Band bottom of a hexagonal array of antidots with space group P3̄m1

A particle in the infinite continuum has H = −∇²/(4π²) + V. The cell is spanned by two unit vectors 120° apart and a perpendicular one of length 1. With centres in fractional coordinates, V = 1 in balls of radius 0.28 centred at (1/3, 2/3, 0.2) and (2/3, 1/3, 0.8); and V = 0 elsewhere. Bound its least energy E₀.

Bounds are rounded outwards (lower ones down, upper ones up), and each term in a sum's upper bound is rounded up. Percentage widths come from the printed numbers.

The balls fill f = 2×(4π/3)×0.28³/(√3/2) ≈ 0.212355 of the cell. So ⟨V⟩ ≈ 0.212355, its variance is σ² ≈ 0.16726, and 0 ≤ E₀ ≤ 0.2124. Wave vectors are listed in the reciprocal basis, so exp(2πi G·r) is periodic for integers G = (h, j, l), and |G|² = (4/3)[h² + hj + j² + 0.75l²]. The ground state is periodic, and every wave but the constant has kinetic energy t = |G|² ≥ 1. Temple's bound is ⟨V⟩ − σ²/(1 − ⟨V⟩) ≥ 0.000, no better than min V. Capping all those t at 1 lowers H to 1 + V minus the projector on the constant. So E is a lower bound if 1 + V − E is positive, with harmonic mean at least 1. At E = 0.1125 that mean is 1/(0.212355/1.8875 + 0.787645/0.8875) ≈ 1.00001.

The Fourier coefficients are V(G) = V f F S, where F = 3(sin x − x cos x)/x³ at x = 2π|G| × radius, and S is the mean of exp(−2πi G·r) over the centres. Let w sum |V(G)|² over a set of equivalent G, so that by Parseval the w total σ². Off the constant, H ≥ t, so by the Schur complement any E below 1 with Σ w/(t − E) ≤ ⟨V⟩ − E is a lower bound. Try E = 0.1387, with F and w calculated from unrounded values:

G | count | t | x | F | S | w | w/(t − 0.1387) ≤
(0, 0, 1) | 2 | 1 | 1.76 | 0.723 | 0.309 | 0.00450 | 0.00523
(1, 0, 0) | 6 | 4/3 | 2.03 | 0.644 | −0.5 | 0.02803 | 0.02347
(1, 0, 1) | 6 | 7/3 | 2.69 | 0.441 | −0.978 | 0.05037 | 0.02296
(0, 1, 1) | 6 | 7/3 | 2.69 | 0.441 | 0.669 | 0.023571 | 0.01075
(1, 1, 0) | 6 | 4 | 3.52 | 0.200 | 1 | 0.01082 | 0.00281
(0, 0, 2) | 2 | 4 | 3.52 | 0.200 | −0.809 | 0.00236 | 0.00062
(1, 1, 1) | 12 | 5 | 3.93 | 0.101 | 0.309 | 0.000528 | 0.00011
(2, 0, 0) | 6 | 16/3 | 4.06 | 0.074 | −0.5 | 0.000373 | 0.00008
(1, 0, 2) | 6 | 16/3 | 4.06 | 0.074 | −0.105 | 1.63×10⁻⁵ | 0.00001
(0, 1, 2) | 6 | 16/3 | 4.06 | 0.074 | 0.914 | 0.001246 | 0.00024

The remaining 0.04545, or 27% of σ², has t ≥ 19/3 and adds at most 0.00734. The total, 0.07362, is under ⟨V⟩ − E ≥ 0.07365, so E₀ ≥ 0.1387, which beats 0.1125.

Now keep all waves below t = Λ, and write [g] for a function's matrix in them. Schur's bound subtracts ([V²] − [V]²)/(Λ − E) from [V]. Capping the kinetic energy at Λ replaces [V] by [1/(Λ + V − E)]⁻¹ − Λ + E, since a positive g is at least [1/g]⁻¹. Either way, E is a lower bound if t plus that matrix has no eigenvalue below E.

waves | Λ | Ritz (upper) | Schur | capped | width/(⟨V⟩ − E₀) | time
1 | 1 | 0.213 | 0.038 | 0.112 | 200% | 3 ms
21 | 4 | 0.1650 | 0.1539 | 0.1552 | 19% | 4 ms
59 | 19/3 | 0.1634 | 0.1573 | 0.1580 | 11% | 7 ms
145 | 12 | 0.1624 | 0.1601 | 0.1602 | 4.3% | 22 ms
405 | 25 | 0.16193 | 0.16113 | 0.16115 | 1.5% | 0.2 s
1057 | 44 | 0.16173 | 0.16140 | 0.16141 | 0.63% | 2.4 s

So 0.16141 ≤ E₀ ≤ 0.16173. The table's percentages take ⟨V⟩ − E₀ as 0.050625. From 145 waves on, the width falls about as Λ^−1.5. The Ritz state has kinetic energy 0.040, and 12% of its weight in the balls, which fill 21%.

Second-order perturbation theory has Σw/t ≈ 0.00450 + 0.02102 + 0.02159 + 0.01010 + 0.00271 + 0.00059 + 0.00011 + 0.00007 + 3×10⁻⁶ + 0.00023, plus at most 0.00718. Its energy, in [0.1442, 0.1515], is provably too low.

At other strengths:

V scaled by | ⟨V⟩ | capped, one wave | E₀ from 405 waves
−1 | −0.2124 | −0.4609 | [−0.2906, −0.2892]
0.25 | 0.0531 | 0.0440 | [0.04932, 0.04939]
1 | 0.2124 | 0.1125 | [0.16115, 0.16193]
4 | 0.8494 | 0.1760 | [0.3634, 0.3699]